7 repelling beads joined by 11 springs

Classical beads a to g move in three dimensions. Each of the springs ab, ad, af, bc, bd, be, cd, cf, cg, de, ef has the energy r²/2, and each of the 21 pairs of beads adds 1/r, r being their distance. Springs can cross. Enclose the lowest energy E₀.

Bounds are rounded outwards (lower ones down, upper ones up), the best c down, and energies in other dimensions up. Unless stated otherwise, gaps come from the printed bounds.

For any w > 0, 1/r ≥ m(w) − wr²/2 with m = (3/2)w^(1/3), and equality at w = 1/r³. Giving each pair a weight w leaves Σ m(w) plus a quadratic form in the positions, with the matrix Ω = L − L(w), where L is the springs' graph Laplacian and L(w) that of the weights. So Ω ⪰ 0 proves E₀ ≥ Σ m(w).

Equal weights. The degrees are 3, 4, 4, 4, 3, 3, 1, and det(λ − L) = λ(λ − 3)²(λ − 5)(λ³ − 11λ² + 33λ − 21). Its lowest nonzero root, 0.8674, must cover the eigenvalue 7w of L(w), so w = 0.1239 (rounded down) and E₀ ≥ 15.70.

Paths. There are 11, 8, 2 pairs at graph distances D = 1, 2, 3. Try w = c/D³. By Cauchy–Schwarz a pair's r² is at most D times the sum of r² along a shortest path, so it loads each spring there by c/D², shared equally among such paths. The loads, divided by c, are
cg: 1 + 3/4 + 2/9 = 1.9722
cf: 1 + (7/3)/4 + (2/3)/9 = 1.6574
bc cd: 1 + 2/4 + (2/3)/9 = 1.5741
af ef: 1 + (4/3)/4 + (1/3)/9 = 1.3704
ab ad be de: 1 + 1/4 + (1/3)/9 = 1.287
bd: 1
Loads up to 1 keep Ω ⪰ 0, so c ≈ 0.5070. The unrounded c gives m ≈ 1.1961, 0.5981, 0.3987 and E₀ ≥ 18.73. Testing Ω directly allows c = 0.6135, for 19.96.

Free weights. E is convex in the Gram matrix of the beads, so its minimum in 6 dimensions is easy to find, and its unrounded distances give the best w, here rounded down.
pairs | D | r | w | m | r in 3D
ab ad be de | 1 | 1.116 | 0.719 | 1.3438 | 0.96–1.37
af ef | 1 | 1.170 | 0.623 | 1.2811 | 1.07–1.22
bc cd | 1 | 1.210 | 0.564 | 1.2393 | 1.07–1.33
bd | 1 | 0.921 | 1.28 | 1.6287 | 0.83
cf | 1 | 1.282 | 0.474 | 1.1695 | 1.32
cg | 1 | 1.308 | 0.446 | 1.1460 | 1.31
ac ce | 2 | 1.642 | 0.225 | 0.9123 | 1.56–1.82
ae | 2 | 1.440 | 0.334 | 1.0407 | 1.31
bf df | 2 | 1.399 | 0.365 | 1.0720 | 1.33–1.57
bg dg | 2 | 2.415 | 0.071 | 0.6211 | 2.28–2.53
fg | 2 | 2.423 | 0.0703 | 0.6191 | 2.46
ag eg | 3 | 2.874 | 0.0421 | 0.5218 | 2.77–3.09
Ω has the diagonal 0.338, 0.282, 1.502, 0.282, 0.338, 0.48, 0.258, and exact elimination finds only the positive pivots 0.338, 0.05, 0.07, 0.002, 0.003, 0.0008. So E₀ ≥ 22.27. Weights of 14 digits (<0.01 s) give 22.28, and with the best of 150 descents in 3D,
22.28 ≤ E₀ ≤ 22.56.

Relative to the upper bound, the gap is 30% with equal weights, 17% with paths, 12% with the best c and 1.2% with free weights. The relaxed optimum spans 4 dimensions (numerically), with Σx² = 5.98, 1.18, 1.04, 0.424 along its principal axes. The trial has Σx² = 6.34, 1.38, 1.08. Of the gap, from unrounded values, 7.9% is the quadratic form Ω, and the tangents lose 92.1%, led by the rows of ab (52.8%), bc (10.9%) and bd (6.6%). The best energies found in 1D (27.31) and in 2D (23.36) obey the same bound.